Young-diagram inequalities for an SU(4) strip with four sites, one triangle and one pendant site per cell

For each n ∈ ℤ, the sites aₙ, bₙ, cₙ and dₙ have four states (colours), P swaps two sites, and

H = Σₙ [P(aₙ, bₙ) + P(bₙ, cₙ) + P(aₙ, cₙ) + P(bₙ, dₙ) + P(cₙ, aₙ₊₁)].

Bound the ground-state energy per cell, e, in exact rationals.

Bounds and percentage ranges are rounded outwards (lower ends down, upper ends up), but values after ≈ are rounded to the nearest. The gap and percentages come from the printed bounds.

Averaged over n, let x = ⟨P(aₙ, bₙ) + P(bₙ, cₙ)⟩/2, y = ⟨P(aₙ, cₙ)⟩, z = ⟨P(bₙ, dₙ)⟩ and u = ⟨P(cₙ, aₙ₊₁)⟩, so that e = 2x + y + z + u. A block here is two groups of sites, with one coupling inside each and one between them. The sum P(A) of all swaps in a group equals Σ(column − row) over the boxes of its Young diagram, which has at most four rows and is written by row lengths. The swaps across are P(A; B) = P(A ∪ B) − P(A) − P(B), and α⊗β → γ gives the diagrams of A, B and A ∪ B. A block's lowest level, averaged over its images under the lattice's symmetries, is a linear inequality on the means, and a linear program combines these.

Single bonds give x ≥ −1, y ≥ −1, z ≥ −1 and u ≥ −1, so e ≥ −2 − 1 − 1 − 1 = −5. Such blocks of three, four, five or six gain nothing in x, y, z and u alone.

Bring in the uncoupled p = ⟨P(aₙ, dₙ) + P(cₙ, dₙ)⟩/2, which must cancel in the end:
- 3P(a₁, c₁, d₁; b₁) − P(a₁, c₁, d₁) is least for [111]⊗[1] → [1111], at 3(−6 + 3) − (−3) = −6, tied with [21]⊗[1] → [211] and [3]⊗[1] → [31], so 6x − y + 3z − 2p ≥ −6.
- P(a₁, b₁, d₁, a₂; c₁) is least for [211]⊗[1] → [2111], at −5 + 2 = −3, so x + y + u + p ≥ −3.
- 2P(c₁, d₁; b₁) − P(c₁, d₁) is least for [11]⊗[1] → [111], at 2(−3 + 1) − (−1) = −3, tied with [2]⊗[1] → [21], so 2x + 2z − p ≥ −3.
Then e = (1/7)(6x − y + 3z − 2p) + (4/7)(x + y + u + p) + (2/7)(2x + 2z − p) + (4/7)y + (3/7)u ≥ −6/7 − 12/7 − 6/7 − 4/7 − 3/7 = −31/7 ≈ −4.4286. An optimal point is x = −6/7, y = −1, z = −5/7, u = −1, p = −1/7.

Bring in the uncoupled q = ⟨P(aₙ, aₙ₊₁) + P(cₙ, cₙ₊₁)⟩/2, which must cancel in the end:
- P(c₁, b₂, d₂, a₃; a₂, c₂) is least for [211]⊗[2] → [2211], at −5 + 2 − 1 = −4, tied with [22]⊗[11] → [2211], [22]⊗[2] → [222] and [31]⊗[11] → [3111], so x + u + p + q ≥ −2.
- 2P(a₁, a₂; c₁) − P(a₁, a₂) is least for [11]⊗[1] → [111], at 2(−3 + 1) − (−1) = −3, tied with [2]⊗[1] → [21], so 2y + 2u − q ≥ −3.
Then e = (1/7)(6x − y + 3z − 2p) + (5/14)(x + y + u + p) + (2/7)(2x + 2z − p) + (3/14)(x + u + p + q) + (5/14)y + (3/14)(2y + 2u − q) ≥ −6/7 − 15/14 − 6/7 − 3/7 − 5/14 − 9/14 = −59/14 ≈ −4.2143. An optimal point is x = −13/14, y = −1, z = −6/7, u = −1/2, p = −4/7, q = 0.

All two-group blocks of up to six among seven consecutive sites (ordered a₁, b₁, c₁, d₁, a₂, …), with 17 unknowns, give e ≥ −347/84 ≈ −4.1310 from 8 inequalities, a separate certificate that is not printed. The uncoupled p and q were picked with hindsight, by trying subsets of the means in this program's certificate.

From above, take products of antisymmetrized blocks. A swap is −1 inside one, and between blocks its mean is the chance of equal colours. Periods of 1, 2 and 3 cells were searched.
- Single sites, repeated every cell: give colour 1 to a₁, d₁, colour 2 to b₁ and colour 3 to c₁. Then x = 0, y = 0, z = 0 and u = 0, so e ≤ 0.
- Pairs, repeated every two cells: antisymmetrize a₁c₁ in colours {1, 2}, b₁d₁ in colours {3, 4}, a₂c₂ in colours {3, 4} and b₂d₂ in colours {1, 2}. Then x = 0, y = −1, z = −1 and u = 0, so e ≤ −2.
- Up to four sites, repeated every cell: antisymmetrize a₁b₁c₁d₁ in a singlet. Then x = −1, y = −1, z = −1 and u = 1/4, so e ≤ −15/4 = −3.75.

Numerically, weighted clusters of 8 sites certify e ≥ −4.012 (0.4 s for the best cluster tried), and a matrix-product state of bond dimension 32 certifies e ≤ −3.964 (3 s). The gap between the rational bounds −347/84 (from all two-group blocks) and −15/4 is 0.381, about 7.3% of the best upper bound's depth below the infinite-temperature energy of 1.25. By the numerical bounds, the rational lower bound's own error is 31 to 44% of that gap.

The matrix-product state has x = −0.9416, y = −0.9023, z = −0.9856, u = −0.1932, p = −0.8842 and q = 0.2440 (uncertified). Its excess over −59/14 is the sum of each inequality's slack times its multiplier:

inequality | slack | multiplier | product
6x − y + 3z − 2p ≥ −6 | 0.0643 | 1/7 | 0.0092
x + y + u + p ≥ −3 | 0.0787 | 5/14 | 0.0281
2x + 2z − p ≥ −3 | 0.0298 | 2/7 | 0.0085
x + u + p + q ≥ −2 | 0.2250 | 3/14 | 0.0482
y ≥ −1 | 0.0977 | 5/14 | 0.0349
2y + 2u − q ≥ −3 | 0.5650 | 3/14 | 0.1211

These products, from the rounded means, add up to 0.2500.